Is there a gap in a qutrit chain with the moves 01 ↔ 10 and 12 ↔ 21?

Each site of an infinite chain has the states |0⟩, |1⟩, |2⟩, and H = Σhᵢ, where hᵢ acts on 2 consecutive sites as P₁ + P₂ + (1/2)P₃, with orthogonal projectors on
P₁: 2|01⟩ + |10⟩
P₂: |12⟩ − 3|21⟩
P₃: |02⟩
Bound Δ, the infimum of the positive spectrum over all finite defects and domain walls between zero-energy states.

All bounds are rounded outwards (lower ones down, upper ones up). The percentage after “at least” comes from the printed bounds, and is rounded down.

The moves conserve the counts N(1) and N(2). Up to period 3, the repeating patterns on which no term acts are 0, 1 and 2.

Upper bounds. H maps a finite defect in such patterns only to other shapes and positions of it, and any positive level among these is at least Δ (z is the Bloch phase per step, tried at ±1). A search of hundreds of defects for low levels gave these examples:
- …000 222… cannot move. On it H = 1/2.
- …111 2 111… only hops, in steps of 1. On it 10H = 10 − 3z − 3z⁻¹. At z = 1 this is 2/5.
- …000 1 000… only hops, in steps of 1. On it 5H = 5 + 2z + 2z⁻¹. At z = −1 this is 1/5.

On 3 sites, h₁+h₂ splits the strings on which it acts into connected classes:
001 010 100 (and 1 more with this spectrum): [[4,2,0], [2,5,2], [0,2,1]]/5, eigenvalues 0, 3/5, 7/5
002 (and 3 more with this spectrum): 1/2
012 021 102: [[9,−3,4], [−3,14,0], [4,0,7]]/10, characteristic polynomial 200x³ − 600x² + 524x − 119, eigenvalues 0.353, 1.07, 1.58
112 121 211 (and 1 more with this spectrum): [[1,−3,0], [−3,10,−3], [0,−3,9]]/10, eigenvalues 0, 7/10, 13/10
120 201 210: [[1,0,−3], [0,8,4], [−3,4,11]]/10, characteristic polynomial x(50x² − 100x + 41), eigenvalues 0, (10 − 3√2)/10, (10 + 3√2)/10

Lower bounds. Let εₘ be the least nonzero level of m consecutive terms with open ends. Terms more than 1 apart commute, so their products are ≥ 0, and ‖h‖ ≤ 1. Squaring the block and adding its translates, as Knabe did, then gives Δ ≥ (mεₘ − 1)/(m − 1). Gosset and Mozgunov's weights j(m + 1 − j) on the terms give (ε₇ − 1/12) at m = 7. A semidefinite program also finds a γ for which H² − γH splits into positive m-term pieces and positive distant products, so Δ ≥ γ.
m | largest matrix | εₘ ≥ | in the class of | Knabe | Gosset–Mozgunov | unknowns in the program | γ | seconds
2 | 3 | 0.3529 | 012 | none | none | 3 | 0.199999 | 0.04
3 | 6 | 0.2962 | 0112 | none | none | – | not run | 0.02
4 | 10 | 0.2675 | 01112 | 7/300 | 9/112 | – | not run | 0.04
5 | 20 | 0.2506 | 011112 | 0.0632 | 0.117 | – | not run | 0.1
6 | 35 | 0.2396 | 0111112 | 0.0875 | 0.137 | – | not run | 0.2
7 | 70 | 0.2320 | 01111112 | 0.104 | 0.148 | – | not run | 0.5

A short certificate, checked exactly, is M = {h₁,h₂} + ΣᵢΣ_P aᵢ(P) g(P) Pᵢ ≥ 0, where h = Σg(P) P:
projector | g | a₁, a₂ | g − Σa
P₁ | 1 | 2/5, 2/5 | 1/5
P₂ | 1 | 1/2, 3/10 | 1/5
P₃ | 1/2 | 0, 3/10 | 1/5
The anticommutators have total weight 1 at distance 1, as in H², and farther terms commute and have products ≥ 0. So the translates of M add up to at most H² − (1/5)H, and Δ ≥ 1/5. On each class of connected states on which a term acts, M is
001 010 100 (and 1 more with this spectrum): [[8,12,4], [12,18,6], [4,6,2]]/25, eigenvalues 0 (×2), 28/25
002 (and 1 more with this spectrum): 3/20
012 021 102: [[51,−48,40], [−48,117,−12], [40,−12,43]]/100, eigenvalues 0.0101, 0.592, 1.51
020 (and 1 more with this spectrum): 0
112 121 211 (and 1 more with this spectrum): [[3,−12,9], [−12,50,−42], [9,−42,45]]/100, characteristic polynomial x(5000x² − 4900x + 273), eigenvalues 0, 0.0593, 0.921
120 201 210: [[5,−12,−21], [−12,32,52], [−21,52,89]]/100, characteristic polynomial x(2500x² − 3150x + 41), eigenvalues 0, 0.0132, 1.25

The certificate meets the last defect's level, so Δ = 1/5 exactly. The level ε₇ exceeds Δ by at least 16%.